Replacing the long-range repulsion in a C₁₂H₁₀ hydrocarbon with two squares by a short-range lower bound

The molecule is C₁₂H₁₀, with the SMILES C=CC=CC1=CC(C2=CC=C2)=C1. Its 12 carbons, numbered in that order, have one π orbital each, and the 13 bonds are 1–2–…–11, 5–12, 7–12 and 8–11. The Hamiltonian is H = −Σ tᵢⱼhᵢⱼ + U Σ nᵢ↑nᵢ↓ + Σ Vᵢⱼ(nᵢ − 1)(nⱼ − 1), where hᵢⱼ = Σσ (c†ᵢσ cⱼσ + h.c.) hops along a bond. The hopping tᵢⱼ is 2.6 eV on 1–2 and 3–4, 2.2 eV on 2–3, 4–5 and 7–8, and 2.4 eV on the other bonds, with U = 8 eV. The geometry is idealized as flat, with bonds of 1.4 Å, regular rings, radial bonds from the rings and 120° angles in the chains; 1–2–3–4, 2–3–4–5, 3–4–5–12 and 6–7–8–11 are trans. The last sum has each pair of atoms once. At r Å apart, Vᵢⱼ is the screened form U/(2√(1 + 0.6117r²)) rounded to 0.01 eV, which at the shortest distances gives 2.70 eV at 1.40 Å, 2.17 eV at 1.98 Å and 1.87 eV at 2.42 Å.

E₀ is the lowest energy of this finite Pariser–Parr–Pople model with 12 π electrons. How much of the repulsion can a short-range model keep, while staying below it as an operator?

Bounds are rounded outwards (lower ones down, upper ones up), and the uniform repulsion W is rounded down. Errors come from the printed numbers.

Up to one-body terms the repulsion is ½Σᵢⱼ Vᵢⱼnᵢnⱼ, with Vᵢᵢ = U. Some of its rows are:
atom 1: 8.00, 2.70, 1.87, 1.31, 1.02, 0.92, 0.76, 0.63, 0.58, 0.51, 0.55, 0.81
atom 2: 2.70, 8.00, 2.70, 1.87, 1.31, 1.09, 0.89, 0.72, 0.64, 0.57, 0.62, 0.99
atom 3: 1.87, 2.70, 8.00, 2.70, 1.87, 1.53, 1.15, 0.89, 0.78, 0.67, 0.74, 1.28
atom 4: 1.31, 1.87, 2.70, 8.00, 2.70, 1.77, 1.42, 1.03, 0.85, 0.74, 0.85, 1.77
atom 5: 1.02, 1.31, 1.87, 2.70, 8.00, 2.70, 2.17, 1.42, 1.10, 0.93, 1.10, 2.70
atom 6: 0.92, 1.09, 1.53, 1.77, 2.70, 8.00, 2.70, 1.77, 1.42, 1.10, 1.24, 2.17

Put xᵢ = nᵢ − 1, so that Σxᵢ = 0; all eigenvalues below are on such neutral vectors. If V − W is positive semidefinite on them, dropping ½x·(V − W)x can only lower the energy. This is Onsager's argument, and it leaves the repulsion W and a one-body potential. The simpler model's ground state, tried in the full H, also gives an upper bound. A uniform on-site W can be as large as V's least eigenvalue, 4.588 eV, whose charge pattern is (0.01, −0.02, 0.09, −0.16, 0.34, −0.32, 0.52, −0.48, 0.25, −0.17, 0.25, −0.31). With W = 4.58 eV, the dropped term's mean in H's numerical ground state is spread over V's eigenvectors as follows.

eigenvalue v | ⟨x²⟩ along it | ½(v − 4.58)⟨x²⟩
4.588 | 0.4838 | 0.002
4.736 | 0.4571 | 0.036
4.916 | 0.4810 | 0.081
5.038 | 0.4007 | 0.092
5.396 | 0.4179 | 0.171
5.653 | 0.2657 | 0.143
5.919 | 0.2701 | 0.181
6.033 | 0.2646 | 0.192
6.930 | 0.1681 | 0.198
9.648 | 0.0801 | 0.203
12.586 | 0.0334 | 0.134

A small semidefinite program then chooses, for each of three ranges, a W that is positive semidefinite on neutral vectors and makes that mean nearly least, and V − W ⪰ 0 is checked exactly after rounding. The longest-ranged W is not shown. The table has each entry where some W isn't 0.

atom or pair | V | W on-site | W up to one bond
1 | 8.00 | 6.20 | 6.08
2 | 8.00 | 4.11 | 5.37
3 | 8.00 | 5.04 | 5.29
4 | 8.00 | 4.82 | 5.55
5 | 8.00 | 4.29 | 5.04
6 | 8.00 | 4.61 | 5.63
7 | 8.00 | 4.46 | 5.56
8 | 8.00 | 4.24 | 4.82
9 | 8.00 | 4.95 | 5.65
10 | 8.00 | 4.70 | 6.41
11 | 8.00 | 4.89 | 5.70
12 | 8.00 | 4.91 | 5.33
1–2 | 2.70 | 0 | 0.55
2–3 | 2.70 | 0 | 0.27
3–4 | 2.70 | 0 | 0.36
4–5 | 2.70 | 0 | 0.40
5–6 | 2.70 | 0 | 0.25
5–12 | 2.70 | 0 | 0.14
6–7 | 2.70 | 0 | 0.53
7–8 | 2.70 | 0 | 0.37
7–12 | 2.70 | 0 | 0.41
8–9 | 2.70 | 0 | 0.08
8–11 | 2.70 | 0 | 0.11
9–10 | 2.70 | 0 | 0.80
10–11 | 2.70 | 0 | 0.84

Each interacting model's energy is certified by Barta's inequality in Lieb's cone of spin-reflection-positive states, in about 8.8 s. The best determinant found, which breaks spin symmetry with |n↑ − n↓| up to 0.70, gives −20.313 eV, which is 1.762 eV above the last row's upper bound. Errors are measured from that bound, as shares of this correlation energy.

W | largest eigenvalue of V − W | dropped term's mean in H's state | Σ⟨nᵢ↑nᵢ↓⟩ in the simpler model | E₀ ≥ | E₀ ≤ | lower bound's error
none (Hartree) | 12.59 | 9.039 | degenerate | −34.268 | – | 692%
uniform on-site | 8.01 | 1.433 | 1.87 | −23.646 | −21.912 | 89%
on-site | 7.81 | 1.158 | 1.83 | −23.354 | −21.934 | 73%
up to one bond | 6.27 | 0.482 | 1.74 | −22.592 | −22.036 | 29%
up to two bonds | 3.41 | 0.235 | 1.69 | −22.318 | −22.068 | 14%
all of V | 0.00 | 0.000 | 1.66 | −22.076 | −22.075 | –

Cutting V off in the fluctuations x, while keeping the one-body potential, isn't safe. Taking U alone or U and the bonds' Vᵢⱼ as W leaves least eigenvalues of −3.41 and −3.78 eV in V − W, and gives energies of about −18.348 and −21.805 eV, both above E₀.